Bounds on the lowest ²Bu and ⁴Bu levels of Li₂H₂⁵⁺ (trans chain, R = 1.25 bohr)

Three electrons move in the continuum around fixed nuclei: Li(1), H(1), H(2) and Li(2) form a chain with bonds R, bond angles of 120° and a dihedral angle of 180°, where R = 1.25. In atomic units Ĥ = h₁ + h₂ + h₃ + 1/r₁₂ + 1/r₁₃ + 1/r₂₃, with h = −∇²/2 − 3/r_Li(1) − 1/r_H(1) − 1/r_H(2) − 3/r_Li(2). Energies omit the nuclear repulsion, 1/1.25 + 2·3/1.25 + 2·3/2.165 + 9/3.307 ≈ 11.093. The point group is C2h, with Li(1) at (1.25, 1.08, 0), H(1) at (0.63, 0, 0), H(2) at (−0.63, 0, 0) and Li(2) at (−1.25, −1.08, 0). In each of the sectors ²Bu (transforming like x) and ⁴Bu, the levels are E₀ ≤ E₁ ≤ …, with each multiplet counted once. Enclose E₀.

Bounds are rounded outwards (lower ones and ρ down, upper ones up). Percentage gaps come from the printed numbers.

The simplest bound unites the centres. With the hydrogen-like g_A = −∇²/2 − 8/r_A, h = (3/8)g_Li(1) + (1/8)g_H(1) + (1/8)g_H(2) + (3/8)g_Li(2), so dropping the repulsion and filling each g's shells gives at least −72 for doublets (1s² 2s) and −48 for quartets (1s 2s 2p). The states of h below −1.6 are counted by the eigenvalues above 1 of its Birman–Schwinger kernel. Expanding that in 2024 Sturmians, with a bound on the rest, shows that eigenvalue number 25 is at most 0.982, so there are only 24: 9×ag + 8×bu + 4×au + 3×bg. Gaussian orbitals |i⟩ approximate those, and 4×bu + 2×au + 3×ag + bg more allow for correlation. Bounds on their residuals prove h ≥ Σ eᵢ|i⟩⟨i| − 1.6(1 − P), where P projects on all 34. These are the main ones used below, with their radius about the centre of charge, their mean inverse distance from each kind of centre (which shows where they sit) and their e:

orbital | √⟨r²⟩ | ⟨1/r_Li(1)⟩ | ⟨1/r_H(1)⟩ | e
1ag | 1.68 | 1.61 | 0.68 | −6.726
1bu | 1.69 | 1.64 | 0.66 | −6.702
2ag | 1.11 | 0.72 | 1.22 | −4.608
2bu | 1.50 | 0.64 | 1.00 | −3.599
1au | 1.7 | 0.56 | 0.68 | −3.338
3ag | 2.0 | 0.62 | 0.60 | −2.998
1bg | 2.0 | 0.62 | 0.57 | −2.957
4ag | 2.4 | 0.52 | 0.51 | −2.758
5ag | 2.7 | 0.49 | 0.52 | −2.265

Without repulsion a configuration has its bare energy, the sum of its e. Bazley's projection restores part of the repulsion: by Cauchy–Schwarz, 1/r₁₂ is at least the operator that is (Q r₁₂ Q)⁻¹ on a set Q of orbital pairs and 0 elsewhere. One use of it is to split Ĥ into pairs, as half the sum of hᵢ + hⱼ + 2/rᵢⱼ. Each term is then above −12.795 (³Bu) as a triplet and −12.795 (¹Ag) as a singlet. That gives (3/4)(−12.795 − 12.795) ≥ −19.193 for doublets, which have on average 3/2 pairs of each kind, and (3/2)(−12.795) ≥ −19.193 for quartets, whose three pairs are all triplets. With the three projected repulsions kept together, a state with an electron outside P is only known to lie above the other two electrons' bound plus that electron's −1.6. That is a ceiling on the bounds, at −13.111 − 1.6 = −14.711 for doublets and −13.111 − 1.6 = −14.711 for quartets. With all pairs in Q, the sectors with the lowest bounds are:

sector | lowest configuration | bare | configurations | E₀ ≥
²Bu | (1ag)² 1bu | −6.726 − 6.726 − 6.702 = −20.154 | 3500 | −18.004
²Ag | 1ag (1bu)² | −6.726 − 6.702 − 6.702 = −20.130 | 3500 | −17.956
²Au | (1ag)² 1au | −6.726 − 6.726 − 3.338 = −16.790 | 3046 | −15.409
²Bg | 1ag 1bu 1au | −6.726 − 6.702 − 3.338 = −16.766 | 3044 | −15.385
⁴Bu | 1ag 1bu 2ag | −6.726 − 6.702 − 4.608 = −18.036 | 1552 | −16.547
⁴Ag | 1ag 1bu 2bu | −6.726 − 6.702 − 3.599 = −17.027 | 1552 | −15.614
⁴Bg | 1ag 1bu 1au | −6.726 − 6.702 − 3.338 = −16.766 | 1456 | −15.420
⁴Au | 1ag 1bu 1bg | −6.726 − 6.702 − 2.957 = −16.385 | 1424 | −15.021

The next bare energies in ²Bu are 1ag 1bu 2ag at −18.036, (1ag)² 2bu at −17.051 and (1bu)² 2bu at −17.003. The next bare energies in ⁴Bu are 1ag 1bu 3ag at −16.426, 1ag 1bu 4ag at −16.186 and 1ag 1bu 5ag at −15.693. With Q limited to pairs of the lowest orbitals (55 s in all), the ceiling and the first two levels' bounds are:

orbitals | ²Bu ceiling | E₀ ≥ | E₁ ≥ | ⁴Bu ceiling | E₀ ≥ | E₁ ≥
2 | −14.719 | −18.201 | −17.727 | −14.718 | −17.727 | −16.117
3 | −14.715 | −18.180 | −16.715 | −14.715 | −16.675 | −16.114
4 | −14.715 | −18.171 | −16.558 | −14.714 | −16.643 | −16.113
6 | −14.714 | −18.156 | −16.476 | −14.713 | −16.591 | −16.112
9 | −14.713 | −18.144 | −16.471 | −14.712 | −16.587 | −15.378
13 | −14.713 | −18.121 | −16.463 | −14.712 | −16.579 | −15.107
24 | −14.712 | −18.109 | −16.448 | −14.712 | −16.570 | −15.094
29 | −14.712 | −18.082 | −16.440 | −14.711 | −16.562 | −15.071
34 | −14.711 | −18.004 | −16.405 | −14.711 | −16.547 | −15.057

For a normalized ψ of K symmetrized correlated Gaussians, λ = ⟨Ĥ⟩ is an upper bound and r = (Ĥ − λ)ψ is the residual. If λ < ρ ≤ E₁, then (Ĥ − E₀)(Ĥ − ρ) ≥ 0, which gives Temple's E₀ ≥ λ − ‖r‖²/(ρ − λ). Even with half its kinetic energy, h is certified to stay above −14. So with T the electrons' kinetic energy and any s > 0, Ĥ + c ≥ (T + s)/2 for c = 42 + s/2. Dividing the product by Ĥ + c discounts the residual's short wavelengths, and gives the weighted bound E₀ ≥ λ − μ(ρ + c)/(ρ − λ) for a certified μ ≥ 2⟨r|(T + s)⁻¹|r⟩. Both norms are rounded up far enough to cover the rounding of λ.

²Bu has ρ = −16.405, s = 10 and c = 47:

K | λ | ‖r‖² | μ | Temple's bound | weighted bound | seconds
4 | −17.558 | 48.5 | 0.443 | −59.7 | −29.314 | 0.2
8 | −17.748 | 36.1 | 0.167 | −44.7 | −21.553 | 0.4
16 | −17.822 | 22.7 | 0.0564 | −33.9 | −19.040 | 1.3
32 | −17.848 | 13.5 | 0.0184 | −27.21 | −18.239 | 4.1
64 | −17.856 | 6.53 | 0.00492 | −22.36 | −17.960 | 14
128 | −17.8579 | 3.76 | 0.00102 | −20.45 | −17.8794 | 54
256 | −17.85834 | 1.75 | 0.000197 | −19.07 | −17.86249 | 230

In the last row ρ − λ = 1.45334, so the weighted bound subtracts 0.000197·30.595/1.45334 ≤ 0.00415.

⁴Bu has ρ = −15.057, s = 10 and c = 47:

K | λ | ‖r‖² | μ | Temple's bound | weighted bound | seconds
4 | −16.379 | 29.9 | 0.189 | −39.0 | −20.946 | 0.3
8 | −16.460 | 22.3 | 0.0876 | −32.4 | −18.455 | 0.6
16 | −16.502 | 17.0 | 0.0359 | −28.3 | −17.296 | 1.5
32 | −16.517 | 9.08 | 0.0115 | −22.74 | −16.769 | 4.6
64 | −16.5219 | 4.56 | 0.00253 | −19.64 | −16.5771 | 17
128 | −16.5229 | 2.54 | 0.000578 | −18.26 | −16.5355 | 56
256 | −16.52315 | 1.12 | 0.000114 | −17.288 | −16.52564 | 220

In the last row ρ − λ = 1.46615, so the weighted bound subtracts 0.000114·31.943/1.46615 ≤ 0.00249.

Here are the lower bounds together. In brackets is each one's gap to the best upper bound, relative to the ionization energy (the ion's ground energy, from a separate trial function, less this level's upper bound: −13.106 + 17.858 = 4.752 for ²Bu) and the mean electron repulsion (1.486 for ⁴Bu).

method | ²Bu | ⁴Bu
united centres | −72 (1139%) | −48 (2118%)
bare | −20.154 (48%) | −18.036 (102%)
pairs | −19.193 (28%) | −19.193 (180%)
Bazley, 34 orbitals | −18.004 (3.1%) | −16.547 (1.6%)
Temple | −19.07 (25%) | −17.288 (51%)
weighted | −17.86249 (0.087%) | −16.52564 (0.17%)
E₀ ∈ | [−17.86249, −17.85834] | [−16.52564, −16.52315]

⁴Bu − ²Bu is in [1.33270, 1.33934], and the first row whose bound on ⁴Bu proves that order is "Bazley, 34 orbitals". Adding at least 11.092 for the centres puts ²Bu above −6.771, at least 4.951 above separated ground-state Li⁺ + Li²⁺ + H⁺ + H⁺ (at most −(3 − 5/16)² − 9/2 ≤ −11.722, by a screened 1s² trial function). Adding at least 11.092 for the centres puts ⁴Bu above −5.434, at least 4.066 above separated ground-state Li²⁺ + Li²⁺ + H + H⁺ (−9/2 − 9/2 − 1/2 = −9.5). With only ²Ag ≥ −17.956 from Bazley's projection, this does not prove ²Bu to be the lowest doublet. The lowest quartet is ⁴Bu, as the same methods give ⁴Ag ≥ −15.614, ⁴Bg ≥ −15.420 and ⁴Au ≥ −15.021. The last trial functions have these means, which are not bounds (Σ runs over the electrons or their pairs, and equivalent centres are averaged):

state | kinetic energy | r₁₂ | Σ1/rᵢⱼ | Σ1/r_Li(1) | Σ1/r_H(1)
²Bu | 11.315 | 2.43 | 2.122 | 4.524 | 2.076
⁴Bu | 10.716 | 2.39 | 1.486 | 3.949 | 2.516